Sum-rule bounds on the frontier π polarizability of 4-(dimethylamino)benzonitrile

4-(Dimethylamino)benzonitrile, C₉H₁₀N₂, has the SMILES CN(C)c1ccc(C#N)cc1, whose order numbers its heavy atoms. Its heavy atoms are held planar, with these (x, y, z) in Å and their images under x → −x and y → −y: C1 (0, −1.26, 2.33), N2 (0, 0, 1.60), C4 (0, 0, 0.22), C5 (0, 1.21, −0.52), C6 (0, 1.21, −1.91), C7 (0, 0, −2.63), C8 (0, 0, −4.05), N9 (0, 0, −5.22), H on C1 (0, −1.05, 3.40), H on C1 (0.89, −1.86, 2.10). The other hydrogens lie on the outer bisectors, with C–H = 1.09 Å. π means odd in x. Ĥ is the Coulomb Hamiltonian of 8 of its 14 valence π electrons (70 electrons in all are frozen) in 9 orbitals: π₄² π₅² π₆² π₇² of Hartree–Fock (RHF) in 6-31G, and the lowest 5 of the 6 virtual π combinations closest to the STO-3G space. Its rounded integrals define a finite-basis problem, not the continuum one. Energies are in Eh, with totals counted from E(RHF) = −455.332 Eh. The Fock levels are π₄ −0.481, π₅ −0.410 (29% on N2), π₆ −0.358 (26% each on C11 and C5), π₇ −0.292 (26% on N2), π₈ 0.176 (26% on C4), π₉ 0.218 (26% each on C10 and C6), π₁₀ 0.348 (30% on C8), π₁₁ 0.469 (23% on C7) and π₁₂ 0.634 (53% on H). Percentages are uncertified weights of orbitals on atoms (all H together) and, below, of vectors in excitations i → a of the RHF determinant (only the largest are listed).

ψ is the lowest of 2688 ¹A₁ states (in C₂v). An excited state n, at ω above it, has strength s = |⟨n|Z|ψ⟩|², where Z sums the electrons' coordinates. Bound α_zz = 2Σs/ω, and likewise α_yy, in atomic units, from the sums m_k = Σsωᵏ, which are expectation values in ψ, and a sharp floor under ω. Bounds are rounded outwards. Widths are taken from the printed bounds; other table entries, intermediate steps and diagnostics use unrounded values.

Z takes ψ into 2687 excited ¹A₁ states, as 59% π₇ → π₈, 19% π₆ → π₉ and 5.8% π₅ → π₁₀. The lowest (82% π₇ → π₈) has ω ≥ Δ = 0.288. Both ψ and Δ come from an untimed diagonalization, and are then verified. The sums are m₀ = 10.9968, m₁ = 4.20643, m₂ = 1.86552 and m₃ = 1.05310. Putting every ω at Δ gives Unsöld's α_zz ≤ 2m₀/Δ = 21.994/0.288 ≈ 76.4. The mean is a₁ = m₁/m₀ = 0.38251, so by convexity α_zz ≥ 21.994/0.38251 ≈ 57.4. With the variance b₁² = m₂/m₀ − a₁² ≈ 0.02333, the worst case is a 2×2 matrix with elements a₁, b₁ and a* that has one level at Δ. That needs a* = 0.288 + 0.02333/(0.38251 − 0.288) ≈ 0.535, so α_zz ≤ 21.994/(0.38251 − 0.02333/0.5348) ≈ 65. From m₃ the true element is a₂ ≈ 0.9411, and 21.994/(0.38251 − 0.02333/0.9411) ≈ 61.4 is a lower bound again. In general the sums through m_2k fix k Lanczos steps, and α_zz = 2m₀/(a₁ − b₁²/(a₂ − b₂²/…)). As the derivatives of 1/ω alternate in sign, this is too low when cut off after a_k (Gauss), and too high when closed by the a* that puts a pole at Δ (Radau):
k | a_k | b_k | a* | α_zz ≥ | ≤ | width/middle
1 | 0.3825 | 0.1527 | 0.5348 | 57.4 | 64.9 | 12%
2 | 0.9411 | 0.3865 | 0.6556 | 61.4 | 62.9 | 2.4%
3 | 1.031 | 0.5595 | 1.123 | 62.26 | 62.65 | 0.62%
4 | 1.561 | 0.6033 | 1.118 | 62.504 | 62.594 | 0.14%
5 | 1.722 | 0.8278 | 1.422 | 62.555 | 62.583 | 0.045%
6 | 2.038 | 0.9190 | 1.659 | 62.5716 | 62.5794 | 0.012%

The 6 steps take 43 ms. At k = 2, Gauss puts the rounded strengths 10.32 at 0.343 and 0.67 at 0.980, and Radau 6.09 at 0.288, 4.67 at 0.462 and 0.24 at 1.229. The uncertified spectrum's main lines are 5.08 at 0.289 (82% π₇ → π₈), 2.98 at 0.395 (68% π₆ → π₉) and 1.28 at 0.422 (37% π₅ → π₈). Radau's pole at Δ gives 67% of its bound, and the real level 56% of α_zz. The upper side has 21% of the unrounded slack. The oscillator strengths sum to 2m₁ = 8.41, against 8 active electrons.

Y takes ψ into 2604 excited ¹B₂ states, as 26% π₇ → π₉, 26% π₆ → π₈ and 9.4% π₅ → π₁₂. The lowest (47% π₇ → π₉) has ω ≥ Δ = 0.254. Here m₀ = 5.754, so α_yy ≤ 11.51/0.254 ≈ 45.4, and then:
k | a_k | b_k | a* | α_yy ≥ | ≤ | width/middle
1 | 0.5142 | 0.1788 | 0.3768 | 22.3 | 26.8 | 18%
2 | 0.7255 | 0.2188 | 0.3913 | 24.47 | 24.95 | 1.9%
3 | 1.040 | 0.4413 | 0.5543 | 24.631 | 24.721 | 0.36%
4 | 1.351 | 0.6195 | 0.7356 | 24.658 | 24.682 | 0.097%

By each table's last row, the difference α_zz − α_yy lies in [37.8896, 37.9214], and its sign is settled at k = 1. At a frequency ν < 0.288, 2/ω becomes 1/(ω − ν) + 1/(ω + ν). At k = 6, the ν² coefficient of α_zz lies in [582.1, 583.6], and α_zz(ν) in:
ν | k = 1 | k = 2 | k = 6
0.086 | [60.5, 70.5] | [65.5, 67.8] | [67.234, 67.259]
0.17 | [71.6, 95.2] | [81.0, 88.7] | [86.75, 86.99]
0.26 | [106, 311] | [142, 259] | [217, 236]